Which solvable potential comes closest to the cubic soft-core Coulomb potential?

In the continuum in three dimensions, H = −½∇² + V(r) in atomic units, with V(r) = −1/(r³ + 1)^(1/3). With n radial nodes, bound the levels (n = 0, ℓ = 3), (n = 1, ℓ = 2), (n = 0, ℓ = 6) and (n = 2, ℓ = 3) by pointwise comparison with solvable potentials. Errors, in brackets, are relative to the binding energy.

Bounds are rounded outwards (lower ones down, upper ones up). Errors and the gap come from the printed numbers.

Let U be V plus the centrifugal term. If U − W ≥ c everywhere, min–max puts each level above c plus W's level, and U − W ≤ c puts it below. Each c is proved in interval arithmetic, for rounded parameters. Only some of the forms tried are listed. On each side the last is the best, leaving aside any that barely improves on a simpler one or whose fitted range far exceeds the state's radius. Errors are measured from the middle of the node count's interval.

For n = 0, ℓ = 3, U = −1/(r³ + 1)^(1/3) + 6/r², and a validated node count gives −0.0312377 < E < −0.0312376.
- The Coulomb form, W = ½[s(s − 1)/r² − b/r], has the level ½[−b²/(2n + 2s)²]. With s = 4 and b = 2: W = 6/r² − 1/r and U − W ≥ 0, tightest at r = ∞. Adding ½[−(2/8)²] ≈ −0.0312500 gives E ≥ −0.031250 (0.040%).
- From below, the search found no gain from moving s away from 4 in the Coulomb form.
- The oscillator form, W = ½[s(s − 1)/r² + b²r²], has the level ½[b(4n + 2s + 1)]. With s = 4 and b = 0.0111: W = 6/r² + 0.000061605r² and U − W ≤ −0.07463, tightest at r ≈ 20. Adding ½[0.0111·9] ≈ 0.04995 gives E ≤ −0.0246 (21%).
- Kratzer, with s = 4.09 and b = 2.08: W = 6.31905/r² − 1.04/r and U − W ≤ 0.001259, tightest at r ≈ 16. Adding ½[−(2.08/8.18)²] ≈ −0.0323288 gives E ≤ −0.03106 (0.57%).
The gap is 0.61%. This is how far the two best curves lie from U:
r | 7.9 | 12 | 17 | 24 | 32
probability inside r | 2% | 15% | 48% | 84% | 98%
Coulomb, below | 0.000085 | 0.000016 | 0.000004 | 0.000001 | 3×10⁻⁷
Kratzer, above | 0.001222 | 0.000125 | 0.000006 | 0.000145 | 0.000320

For n = 1, ℓ = 2, U = −1/(r³ + 1)^(1/3) + 3/r², and a validated node count gives −0.0311705 < E < −0.0311704.
- Coulomb, with s = 3 and b = 2: W = 3/r² − 1/r and U − W ≥ 0, tightest at r = ∞. Adding ½[−(2/8)²] ≈ −0.0312500 gives E ≥ −0.031250 (0.26%).
- Oscillator, with s = 3 and b = 0.00597: W = 3/r² + 0.00001782045r² and U − W ≤ −0.04936, tightest at r ≈ 30. Adding ½[0.00597·11] ≈ 0.03284 gives E ≤ −0.0165 (47%).
- Kratzer, with s = 3.11 and b = 2.06: W = 3.28105/r² − 1.03/r and U − W ≤ 0.000804, tightest at r ≈ 19. Adding ½[−(2.06/8.22)²] ≈ −0.031402 gives E ≤ −0.03059 (1.9%).

For n = 0, ℓ = 6, U = −1/(r³ + 1)^(1/3) + 21/r², and a validated node count gives −0.0102039892 < E < −0.0102039891.
- Coulomb, with s = 7 and b = 2: W = 21/r² − 1/r and U − W ≥ 0, tightest at r = ∞. Adding ½[−(2/14)²] ≈ −0.0102040816 gives E ≥ −0.010204082 (0.00091%).
- Oscillator, with s = 7 and b = 0.00242: W = 21/r² + 0.0000029282r² and U − W ≤ −0.02703, tightest at r ≈ 56. Adding ½[0.00242·15] ≈ 0.01815 gives E ≤ −0.0088 (14%).
- Kratzer, with s = 7.05 and b = 2.03: W = 21.32625/r² − 1.015/r and U − W ≤ 0.0001726, tightest at r ≈ 43. Adding ½[−(2.03/14.1)²] ≈ −0.0103639 gives E ≤ −0.010191 (0.13%).

For n = 2, ℓ = 3, U = −1/(r³ + 1)^(1/3) + 6/r², and a validated node count gives −0.01388457 < E < −0.01388456.
- Coulomb, with s = 4 and b = 2: W = 6/r² − 1/r and U − W ≥ 0, tightest at r = ∞. Adding ½[−(2/12)²] ≈ −0.01388889 gives E ≥ −0.0138889 (0.031%).
- Oscillator, with s = 4 and b = 0.0016: W = 6/r² + 0.00000128r² and U − W ≤ −0.02051, tightest at r ≈ 73. Adding ½[0.0016·17] ≈ 0.01360 gives E ≤ −0.0069 (50%).
- Kratzer, with s = 4.08 and b = 2.03: W = 6.2832/r² − 1.015/r and U − W ≤ 0.000199, tightest at r ≈ 38. Adding ½[−(2.03/12.16)²] ≈ −0.013935 gives E ≤ −0.01373 (1.1%).

By these comparisons, the step from (n = 0, ℓ = 3) up to (n = 1, ℓ = 2) is between −0.00019 and 0.00066, which leaves their order open.